Resonant atoms and molecules on the two-leg ladder at filling 1

Each site of the infinite two-leg ladder holds any number of atoms a and molecules b, with n = n_a + 2n_b. A site has 2 leg bonds and 1 rung bond.
H = −Σ_leg K_ij − Σ_rung K_ij + Σ u_i, with K_ij = a_i†a_j + ½b_i†b_j + h.c. and u = (5/2)n(n − 1) − (5/2)n_b − (5/4)(b†a² + h.c.).
Bound e, the lowest energy per site at mean density ⟨n⟩ = 1.

Bounds and percentage ranges are rounded outwards (lower ends down, upper ends up), and the tail's coefficients down. Gaps and other percentages come from the printed numbers.

Anderson's bound writes H as a sum of overlapping cluster Hamiltonians h, each at least its lowest level. Single bonds need no chemical potential here. Each h conserves N = Σ n, so small N can be diagonalized (levels at or near the minimum are rounded down, to certified floors). For the tail of large N, h is bounded by a sum of one-site floors, since ±K_ij ≤ n_i + n_j, and b†a² + h.c. ≤ 4n_b + ¼n_a(n_a − 1) gives u ≥ −(95/16)n + (35/16)n².
A leg bond has h = −K₁₂ + (1/3)(u₁ + u₂). On |b, 0⟩, |a, a⟩, |a², 0⟩ (symmetrized) it is [1/3, 0, −(5/12)√2; 0, 0, −2; −(5/12)√2, −2, 5/3]. For N = 0…7 the lowest levels are 0, −1, −1.3971, −1.135, −0.205, 1.51, 3.994, 7.252. For whole n the floor is (35/48)n² − (143/48)n ≥ 3n − 12.25 on each end, so h ≥ 3N − 24.5, which is at least −0.5 from N = 8 on.
A rung bond has the same h as a leg bond.
So e ≥ −1.3971 + 1/2 × (−1.3971) ≥ −2.096.

For the star of bonds around a site, let h be 0.57u − 0.02n at the centre, plus the mean of 0.29u + 0.24n − K over its 2 leg neighbours, plus 0.14u + 0.12n − 0.5K for its rung neighbour. For N = 0…7 the lowest levels are 0, −0.819, −1.23, −1.429, −1.4416, −1.266, −0.909, −0.373, and none is below 0.361 from there to N = 16. For whole n the floor is 1.2468n² − 4.9044n ≥ 2n − 9.492 on the centre, 0.31718n² − 1.241n ≥ 2n − 8.2755 on each of 2 tips and 0.30625n² − 1.21125n ≥ 2n − 8.4 on one tip, so h ≥ 2N − 34.443, which is at least −0.443 from N = 17 on. The stars add up to H with u replaced by u + 0.34n, so e ≥ −0.34 − 1.4416 ≥ −1.782.

Trial states bound e from above. The best Gutzwiller product of one-site states that was found has probabilities P(0), P(1), … ≈ 0.238, 0.543, 0.199, 0.019, 0.001, <0.001, … with |⟨a⟩| = 0.90 and |⟨b⟩| = 0.13. From its unrounded amplitudes, on-site energy 0.9373 and hopping −2.447 give e ≤ −1.509. Products of clusters of 2 sites, holding all the rung bonds, give −1.534. Matrix-product states of bond dimension 2, 4, 8 and 12 give −1.589, −1.618, −1.624 and −1.625.

In the table, a cluster's bonds first have equal weights within a class, each with its share of its ends. Then each u, n and bond gets its own weight. The chemical potential is optimized for every entry. Sectors up to the listed N (lower for a row's smaller clusters) are certified one by one, on symmetric states, which hold the lowest level by Perron–Frobenius. Gaps from the reweighted bounds to −1.625 are relative to T = 2.49, the size of the hopping energy in the matrix-product state.
clusters | sites | N ≤ | states in the largest sector | e ≥ (equal) | e ≥ (reweighted) | gap | seconds
bonds | 2, 2 | 18 | 195 | −2.096 | −2.096 | 19% | 0.4
pairs of adjacent bonds of one class + rung bonds | 3, 2 | 13 | 844 | −1.958 | −1.952 | 13% | 0.5
stars | 4 | 16 | 15015 | −1.786 | −1.782 | 6.3% | 3
4-rings | 4 | 16 | 7227 | −1.810 | −1.810 | 7.4% | 0.5

Once averaged over the lattice's symmetries, a state has the same ⟨n⟩, ⟨u⟩ and ⟨K⟩ throughout each class, and reweighting exploits that. The optimum of the equally weighted stars has these uncertified averages:
part | averages | its best share of the class's u or K
α: 1 site of degree 3 | ⟨n⟩ = 1.00, ⟨u⟩ = 0.86 | 0.57
β: 2 sites of degree 1 | ⟨n⟩ = 1.00, ⟨u⟩ = 0.74 | 0.29
γ: 1 site of degree 1 | ⟨n⟩ = 1.00, ⟨u⟩ = 0.74 | 0.14
2 leg bonds α–β | ⟨K⟩ = 1.72 | 1.00
1 rung bond α–γ | ⟨K⟩ = 1.72 | 1.00
After reweighting, ⟨u⟩ = 0.80 on sites, ⟨K⟩ = 1.72 on leg bonds and ⟨K⟩ = 1.72 on rung bonds. Leaving the weights of n or of u unoptimized gives −1.783 or −1.786. With all weights free, also making equivalent sites agree on every P(n) up to n = 4 gives −1.777. At the reweighted optimum (−1.782) the 4-site cluster has N = 4, and P(n) ≈ 0.218, 0.575, 0.195, 0.012, <0.001, … on a site of degree 3, against 0.224, 0.567, 0.195, 0.014, <0.001, … in the matrix-product state. Thus −1.777 ≤ e ≤ −1.625, and the Gutzwiller bound is too high by 4.6% to 11% of T.

With the hopping scaled by s, using reweighted 4-rings:
s | e ≥ | Gutzwiller e ≤
1/4 | −0.172 | −0.048
1/2 | −0.616 | −0.414
3/4 | −1.183 | −0.924
5/4 | −2.472 | −2.140
3/2 | −3.155 | −2.799
2 | −4.561 | −4.167
As e is concave in s, the true hopping energy at s = 1 is at least (−4.561 + 1.625)/1 = −2.936 and at most (−1.625 + 0.616)/0.5 = −2.018.